Blume–Capel model on the bcc lattice, with J₁, J₂, J₃, J₄, h and D

The infinite bcc lattice consists of the integer points (x, y, z) with all three coordinates even or all odd, with metric R² = x² + y² + z². Each site has a spin S = 0 or ±1, and H = Σ J SᵢSⱼ + Σ D Sᵢ² − Σ h Sᵢ, counting each pair once, with couplings labelled by symmetry class.

class | R² | example | pairs per site
1 | 3 | (0,0,0) to (1,1,1) | 4
2 | 4 | (0,0,0) to (2,0,0) | 3
3 | 8 | (0,0,0) to (2,2,0) | 6
4 | 11 | (0,0,0) to (3,1,1) | 12

Bound the ground-state energy per site, E₀, for (J₁, J₂, J₃, J₄, h, D) = (4, 2, 4, 2, 33, 22), (8, 6, 3, 2, 71, 3) and (3, −1, 1, −1, 5, 10).

With spatial averages M = ⟨S⟩, Q = ⟨S²⟩ and C = ⟨SᵢSⱼ⟩, the energy per site is E = 4J₁C₁ + 3J₂C₂ + 6J₃C₃ + 12J₄C₄ − hM + DQ. An inequality that holds in every state of a small cluster can be averaged over all the cluster's symmetry images. That makes it a linear constraint on these moments in any configuration, periodic or not. Below, a, b, c, … are the values on a cluster's sites, in order, and brackets give the classes of their pairs. Each step adds a constraint that the last optimum violates, and minimizes E again. The steps were picked from a wider search, with the final certificate known.

For (4, 2, 4, 2, 33, 22), E = −33M + 22Q + 16C₁ + 6C₂ + 24C₃ + 24C₄. Term by term, E ≥ −103 at the moments (M, Q, C₁, C₂, C₃, C₄) = (1, 0, −1, −1, −1, −1).
On the site a (0,0,0), the integer N = a has ⟨N⟩ = M and ⟨N²⟩ = Q, so N(N−1) ≥ 0 gives L₁ = −M + Q ≥ 0. It was −1 at the last optimum; now linear programming gives E ≥ −81 at (1, 1, −1, −1, −1, −1).
On (0,0,0), (3,1,1) [in class 4], (a+b)(a+b−1) ≥ 0 gives L₂ = −M + Q + C₄ ≥ 0. It was −1; now E ≥ −57 at (1, 1, −1, −1, −1, 0).
On (0,0,0), (2,2,0) [in class 3], (a+b)(a+b−1) ≥ 0 gives L₃ = −M + Q + C₃ ≥ 0. It was −1; now E ≥ −48 at (0, 1, −1, −1, −1, −1).
On the triangle a (0,0,0), b (3,1,1), c (1,3,1) [bc in class 3; ab, ac in 4], (a+b+c)(a+b+c−1) ≥ 0 gives L₄ = −3M + 3Q + 2C₃ + 4C₄ ≥ 0. It was −3; now E ≥ −33 at (1, 1, −1, −1, 0, 0).
On (0,0,0), (2,0,0) [in class 2], (a+b)(a+b−1) ≥ 0 gives L₅ = −M + Q + C₂ ≥ 0. It was −1; now E ≥ −30 at (0, 1, −1, −1, −1, −1/4).
On (0,0,0), (2,2,0), (1,1,1) [ac, bc in 1; ab in 3], (a+b+c)(a+b+c−1) ≥ 0 gives L₆ = −3M + 3Q + 4C₁ + 2C₃ ≥ 0. It was −3; now E ≥ −18 at (0, 1, −1/4, −1, −1, −1/4).
On (2,0,0), (0,2,0), (0,0,2) [all pairs in class 3], (a+b+c)(a+b+c−1) ≥ 0 gives L₇ = −M + Q + 2C₃ ≥ 0. It was −1; now E ≥ −16 at (0, 1, −1/2, −1, −1/2, −1/2).
On (0,0,0), (0,2,0), (3,1,1) [ab in 2; ac, bc in 4], (a+b+c)(a+b+c−1) ≥ 0 gives L₈ = −3M + 3Q + 2C₂ + 4C₄ ≥ 0. It was −1; now E ≥ −15 at (−1, 1, −1, −1, −1, −1).
On a (1,−1,−1), b (−1,1,−1), c (0,0,0), d (2,0,0), e (0,2,0), f (−1,−1,1), g (1,1,1), k (0,0,2) [ac, ad, bc, be, cf, cg, dg, eg, fk, gk in 1; cd, ce, ck in 2; ab, af, ag, bf, bg, de, dk, ek, fg in 3; ae, ak, bd, bk, df, ef in 4], N = a+b+c+d+e+f+g+k has ⟨N⟩ = 8M and ⟨N²⟩ = 8Q + 20C₁ + 6C₂ + 18C₃ + 12C₄, so (N−1)(N−2) ≥ 0 gives L₉ = 1 − 12M + 4Q + 10C₁ + 3C₂ + 9C₃ + 6C₄ ≥ 0. It was −11; now E ≥ −11/8 at (1/8, 1/8, 0, 0, 0, 0).
The certificate is E + 11/8 = (15/4)L₄ + (3/2)L₅ + (9/16)L₆ + (3/2)L₇ + (3/16)L₈ + (11/8)L₉, in which no term is negative. From above, a search of periodic cells suggests S = +1 at (0,0,0); otherwise S = 0, with periods (2,2,2), (2,−2,2), (−2,2,2) (8-site cell). Per cell SᵢSⱼ sums to 0 over 32, 0 over 24, 0 over 48 and 0 over 96 pairs, which matches the optimum, so E₀ = −11/8.
Relative to the ordering energy (a uniformly random configuration’s energy minus this one’s), 44/3 + 11/8 = 385/24, the gap went 634%, 496%, 347%, 291%, 197%, 178%, 104%, 91%, 85%, 0, and dropping one constraint reopens it to 31% (L₄), 1.4% (L₆), 5.1% (L₇), 0.33% (L₈) or 85% (L₉). Dropping just L₅ costs nothing. As C₄ = −(1/4)L₄ − L₅ + (1/4)L₇ + (1/2)L₈, any configuration within ε of E₀ has −(2/3)ε ≤ C₄ ≤ (8/3)ε.

For (8, 6, 3, 2, 71, 3), E = −71M + 3Q + 32C₁ + 18C₂ + 18C₃ + 24C₄. With L₁ to L₉, E ≥ −282/5 at (1, 1, −1/5, 0, 1, 0).
On (0,0,0), (1,1,1) [in class 1], (a+b)(a+b−1) ≥ 0 gives L₁₀ = −M + Q + C₁ ≥ 0. It was −1/5; now E ≥ −54 at (1, 1, 0, 0, 7/9, 0).
On the tetrahedron a (3,1,−1), b (0,0,0), c (0,2,0), d (3,1,1), add these lines, whose means follow the arrows:
  −(a + b + c + d) → −4M
  ad + bc → 2C₂
  ab + ac + bd + cd → 4C₄
Over 3⁴ states the least sum is −2, so L₁₁ = 1 − 2M + C₂ + 2C₄ ≥ 0. It was −1; now E ≥ −48 at (1, 1, 0, 0, 4/9, 1/2).
On a (1,1,−1), b (0,0,0), c (2,0,0), d (0,2,0), e (1,−1,1), f (−1,1,1), g (1,1,1), k (0,0,2) [ab, ac, ad, be, bf, bg, ce, cg, df, dg, ek, fk, gk in 1; ag, bc, bd, bk, eg, fg in 2; ae, af, cd, ck, dk, ef in 3; ak, cf, de in 4], N = a+b+c+d+e+f+g+k has ⟨N⟩ = 8M and ⟨N²⟩ = 8Q + 26C₁ + 12C₂ + 12C₃ + 6C₄, so (N−2)(N−3) ≥ 0 gives L₁₂ = 3 − 20M + 4Q + 13C₁ + 6C₂ + 6C₃ + 3C₄ ≥ 0. It was −53/6; now E ≥ −426/13 at (1, 1, 7/13, 1, 0, 0).
On the sites of L₂, −a − b + ab ≥ −1 in all 3² states, so L₁₃ = 1 − 2M + C₄ ≥ 0. It was −1; now E ≥ −10950/421 at (205/421, 1, 136/421, 11/421, −108/421, −11/421).
On the sites of L₉, N = a+b+c+d+e+f+g+k has ⟨N⟩ = 8M and ⟨N²⟩ = 8Q + 20C₁ + 6C₂ + 18C₃ + 12C₄, so (N−2)(N−3) ≥ 0 gives L₁₄ = 3 − 20M + 4Q + 10C₁ + 3C₂ + 9C₃ + 6C₄ ≥ 0. It was −798/421; now E ≥ −99/4 at (1/4, 1, −1/2, 1/2, 1/2, −1/2).
The certificate is E + 99/4 = (11/152)L₉ + (84/19)L₁₁ + (36/19)L₁₂ + (96/19)L₁₃ + (101/152)L₁₄ + (143/19)(1 − Q). Take S = −1 at (0,0,0), (0,2,0), (0,0,2); otherwise S = +1, with periods (2,2,2), (2,−2,2), (−2,2,2) (8-site cell). Per cell SᵢSⱼ sums to −16 over 32, 12 over 24, 24 over 48 and −48 over 96 pairs, which matches the optimum, so E₀ = −99/4.
Relative to the ordering energy, 2 + 99/4 = 107/4, the gap went 118%, 109%, 87%, 30%, 4.7%, 0, and dropping one constraint reopens it to 0.33% (L₉), 11% (L₁₁), 41% (L₁₂), 17% (L₁₃) or 4.7% (L₁₄). The simpler choice of S = −1 where z ≡ 0 mod 4; S = 0 for 2; otherwise S = +1 (4-site cell) has moments (1/4, 3/4, −1/2, 2/3, 7/12, −1/2), so the certificate's nonzero terms are L₉ = 1/4, L₁₁ = 1/6, L₁₂ = 1/2, L₁₄ = 1/4 and 1 − Q = 1/4, and it lies (11/152)·(1/4) + (84/19)·(1/6) + (36/19)·(1/2) + (101/152)·(1/4) + (143/19)·(1/4) = 15/4 above the lower bound.

For (3, −1, 1, −1, 5, 10), E = −5M + 10Q + 12C₁ − 3C₂ + 6C₃ − 12C₄. With L₁ to L₁₄, E ≥ −19 at (−1, 0, −1, 1, 1/2, 1).
On a (0,0,0), b (1,1,1), c (3,1,1), d (0,2,2) [ab, bd in 1; bc in 2; ad in 3; ac, cd in 4], N = a+b−c+d has ⟨N⟩ = 2M and ⟨N²⟩ = 4Q + 4C₁ − 2C₂ + 2C₃ − 4C₄, so N(N−1) ≥ 0 gives L₁₅ = −M + 2Q + 2C₁ − C₂ + C₃ − 2C₄ ≥ 0. It was −7/2; now E ≥ −6 at (−1, 1, −1, −1, −5/6, 7/12).
On a (1,1,−1), b (−2,0,0), c (0,0,0), d (−2,2,0), e (0,2,0), f (1,1,1) [ac, ae, cf, ef in 1; af, bc, bd, ce, de in 2; be, cd in 3; ab, ad, bf, df in 4], N = a−b+c−d+e+f has ⟨N⟩ = 2M and ⟨N²⟩ = 6Q + 8C₁ + 2C₂ − 4C₃ − 8C₄, so N(N−1) ≥ 0 gives L₁₆ = −M + 3Q + 4C₁ + C₂ − 2C₃ − 4C₄ ≥ 0. It was −5/3; now E ≥ −5 at (−1, 1, −7/8, −2/3, −1, 11/24).
On a (0,0,0), b (2,0,0), c (0,2,0), d (2,2,0), e (1,1,1), f (1,1,3), add:
  3f − 2(a + b + c + d) − 4e → −9M
  4e² + 2f² + a² + b² + c² + d² → 10Q
  4(ae + be + ce + de) → 16C₁
  2(ab + ac + bd + cd) − 6ef → 2C₂
  2(ad + bc) → 4C₃
  −3(af + bf + cf + df) → −12C₄
Over 3⁶ states the least sum is −1, so L₁₇ = 1 − 9M + 10Q + 16C₁ + 2C₂ + 4C₃ − 12C₄ ≥ 0. It was −29/6; now E ≥ −21/5 at (−1, 1, −1/5, −2/5, −1, 1).
On a (0,0,0), b (2,0,0), c (0,2,0), d (1,1,1), e (3,1,1), f (1,3,1), g (0,0,2), k (1,1,3) [ad, bd, be, cd, cf, dg, gk in 1; ab, ac, ag, de, df, dk in 2; bc, bg, cg, ef, ek, fk in 3; ae, af, ak, bf, bk, ce, ck, eg, fg in 4], N = a+b+c+2d−e−f+g−k has ⟨N⟩ = 3M and ⟨N²⟩ = 11Q + 10C₁ − 6C₂ + 12C₃ − 18C₄, so N(N−1) ≥ 0 gives L₁₈ = −3M + 11Q + 10C₁ − 6C₂ + 12C₃ − 18C₄ ≥ 0. It was −78/5; now E ≥ −441/421 at (−209/421, 365/421, −1, 166/421, −19/421, −44/421).
On the sites of L₁₈, N = a+b+c+3d−e−f+g−k has ⟨N⟩ = 4M and ⟨N²⟩ = 16Q + 18C₁ − 12C₂ + 12C₃ − 18C₄, so N(N−1) ≥ 0 gives L₁₉ = −2M + 8Q + 9C₁ − 6C₂ + 6C₃ − 9C₄ ≥ 0. It was −1165/421; now E ≥ −159/659 at (99/659, 195/659, −153/1318, 44/659, 9/659, 103/1318).
On the sites of L₁₂, N = a+b+c+d+e+f+g+k has ⟨N⟩ = 8M and ⟨N²⟩ = 8Q + 26C₁ + 12C₂ + 12C₃ + 6C₄, so (N−1)(N−2) ≥ 0 gives L₂₀ = 1 − 12M + 4Q + 13C₁ + 6C₂ + 6C₃ + 3C₄ ≥ 0. It was −271/659; now E ≥ −241/1246 at (283/1246, 541/1246, −653/4984, 93/623, 75/1246, 723/4984).
The certificate is E + 241/1246 = (660/623)L₁₅ + (303/623)L₁₆ + (48/623)L₁₇ + (169/623)L₁₈ + (49/178)L₁₉ + (145/1246)L₂₀. Take S = 0 everywhere. Per cell SᵢSⱼ sums to 0 over 4, 0 over 3, 0 over 6 and 0 over 12 pairs, and the moments are (0, 0, 0, 0, 0, 0), so −241/1246 ≤ E₀ ≤ 0. The gap, (48/623)·1 + (145/1246)·1 = 241/1246, comes from L₁₇ = 1 and L₂₀ = 1. The search did not close it.
Relative to the ordering energy, 20/3, the gap went 285%, 90%, 75%, 63%, 16%, 3.6%, 2.9%, and dropping one constraint widens it to 3.5% (L₁₅), 12% (L₁₆), 3.0% (L₁₇), 24% (L₁₈), 15% (L₁₉) or 3.6% (L₂₀).

The searches whose results were kept took 1 s.